Thermal magnetization of the spin-½ Ising model in a tilted field on the two-sided comb at T = 4

The infinite two-sided comb has sites A, B and C in each cell (x). With a bare letter meaning cell 0, the bonds of type 1 are the translates of A–A(1); those of type 2 are the translates of A–B and A–C. Each site has Pauli matrices X, Y, Z, and H is the sum of −ZᵢZⱼ over bonds of type 1, (1/2) ZᵢZⱼ over bonds of type 2 and −2 Xᵢ − Zᵢ over sites. Bound ⟨Z₁⟩, where spin 1 is on A, in any equilibrium state at temperature T = 4 that has all of H's symmetries.

Bounds are rounded outwards (lower ones down, upper ones up), unless marked "about". Gaps come from the printed numbers.

In equilibrium no local operator a can lower the free energy, which gives the energy–entropy balance ⟨a†[H,a]⟩/T ≥ ⟨a†a⟩ ln(⟨a†a⟩/⟨aa†⟩). The right side is convex, and so at least its tangent (1 + t)⟨a†a⟩ − c⟨aa†⟩ whenever c ≥ eᵗ.

Number the nearby sites 2 = A(1), 3 = A(−1), 4 = B, 5 = C, 6 = A(2), 7 = B(1), 8 = C(1). Then [H, X₁] = −2iY₁Z₂ − 2iY₁Z₃ + iY₁Z₄ + iY₁Z₅ − 2iY₁ and [H, Z₁] = 4iY₁, and so on. Symmetry, with complex conjugation, reduces the averages needed below to m₁ = ⟨Z₁⟩, m₂ = ⟨X₁⟩, m₃ = ⟨X₁Z₂⟩, m₄ = ⟨Z₁Z₂⟩, m₅ = ⟨Z₁Z₄⟩, m₆ = ⟨Z₄⟩, m₇ = ⟨X₁Z₄⟩, m₈ = ⟨Z₁Z₂Z₃⟩, m₉ = ⟨Z₁Z₂Z₄⟩, m₁₀ = ⟨Z₂Z₃⟩ and m₁₁ = ⟨Z₂Z₄⟩. Each inequality is scaled to whole numbers.

For a lower bound:
a = X₂ + iY₂ − Z₂ has ⟨a†a⟩ = 3 − 2m₁ − 2m₂, ⟨aa†⟩ = 3 + 2m₁ + 2m₂ and ⟨a†[H,a]⟩ = −12 + 10m₂ + 4m₃ + 8m₄ − 4m₅ + 4m₆ − 2m₇, and with t = 0, c = 1 gives −6 + 8m₁ + 13m₂ + 2m₃ + 4m₄ − 2m₅ + 2m₆ − m₇ ≥ 0.
a = X₂ + iY₂ − Z₂ + iZ₁Y₂ has ⟨a†a⟩ = 4 − 2m₂ − 2m₃ − 2m₄, ⟨aa†⟩ = 4 + 4m₁ + 2m₂ + 2m₃ + 2m₄ and ⟨a†[H,a]⟩ = −16 − 6m₁ + 18m₂ + 12m₃ + 16m₄ − 6m₅ + 4m₆ − 2m₇ + 4m₈ − 4m₉ − 4m₁₀ + 4m₁₁, and with t = −1/4, c = 11/14 gives −54 + 23m₁ + 106m₂ + 85m₃ + 99m₄ − 21m₅ + 14m₆ − 7m₇ + 14m₈ − 14m₉ − 14m₁₀ + 14m₁₁ ≥ 0.
a = X₂ + iY₂ + Z₂ has ⟨a†a⟩ = 3 − 2m₁ + 2m₂, ⟨aa†⟩ = 3 + 2m₁ − 2m₂ and ⟨a†[H,a]⟩ = 4 − 8m₁ + 6m₂ − 4m₃ + 8m₄ − 4m₅ + 4m₆ + 2m₇, and with t = 1, c = 11/4 gives 13 + 30m₁ − 32m₂ − 4m₃ + 8m₄ − 4m₅ + 4m₆ + 2m₇ ≥ 0.
a = X₂ + iY₂ − Z₁X₂ − iZ₁Y₂ has ⟨a†a⟩ = 4 − 8m₁ + 4m₄, ⟨aa†⟩ = 4 − 4m₄ and ⟨a†[H,a]⟩ = −8m₁ + 16m₂ − 16m₃ + 8m₄ − 8m₅ + 8m₆ − 8m₈ + 8m₉ + 8m₁₀ − 8m₁₁, and with t = 3/2, c = 9/2 gives 4 + 9m₁ + 2m₂ − 2m₃ − 13m₄ − m₅ + m₆ − m₈ + m₉ + m₁₀ − m₁₁ ≥ 0.
The positive operator (1 − Z₄)(1 − Z₁) gives 1 − m₁ + m₅ − m₆ ≥ 0.
Added with weights 48, 1, 25, 37, 246, these make 377 + 1244m₁ + 4m₂ + 7m₃ + 10m₄ − 8m₅ + m₆ − 5m₇ − 23m₈ + 23m₉ + 23m₁₀ − 23m₁₁ ≥ 0. As no m exceeds 1 in size, m₁ ≥ −126/311, about −0.405.

For an upper bound:
a = X₂ − iY₂ has ⟨a†a⟩ = 2 + 2m₁, ⟨aa†⟩ = 2 − 2m₁ and ⟨a†[H,a]⟩ = 4 + 12m₁ + 4m₂ + 8m₄ − 4m₅ − 4m₆, and with t = 2, c = 15/2 gives 10 − 18m₁ + m₂ + 2m₄ − m₅ − m₆ ≥ 0.
a = X₂ − iY₂ − Z₂ has ⟨a†a⟩ = 3 + 2m₁ + 2m₂, ⟨aa†⟩ = 3 − 2m₁ − 2m₂ and ⟨a†[H,a]⟩ = 12 + 16m₁ + 10m₂ + 4m₃ + 8m₄ − 4m₅ − 4m₆ − 2m₇, and with t = 2, c = 15/2 gives 33 − 34m₁ − 37m₂ + 2m₃ + 4m₄ − 2m₅ − 2m₆ − m₇ ≥ 0.
Added with weights 32, 1, these make 353 − 610m₁ − 5m₂ + 2m₃ + 68m₄ − 34m₅ − 34m₆ − m₇ ≥ 0. As no m exceeds 1 in size, m₁ ≤ 497/610, about 0.815.

Imposing this for every a on k connected sites, at 12 equally spaced t up to ±1.375, with stationarity and positive density matrices on k + 1 sites, is a semidefinite program. Gaps are relative to a 14-site cluster's uncertified 0.28.
k | shapes of k sites | unknown averages | m₁ ≥ | m₁ ≤ | gap | time
1 | 2 | 13 | −0.359 | 0.611 | 346% | 0.2 s
2 | 2 | 60 | 0.133 | 0.369 | 84% | 0.3 s
3 | 3 | 339 | 0.205 | 0.325 | 43% | 12 s

At k = 3, the range is [−0.465, 0.768] without the balance inequalities, [0.152, 0.660] with only the negative t, [0.129, 0.334] with only the positive t, and [0.199, 0.331] with four t up to ±1.125. Leaving out stationarity gives [0.158, 0.372]. At other temperatures, with the t spaced to suit, it is [0.062, 0.070] at T = 16, [0.119, 0.151] at T = 8, [0.302, 0.558] at T = 2 and [0.436, 0.654] at T = 1.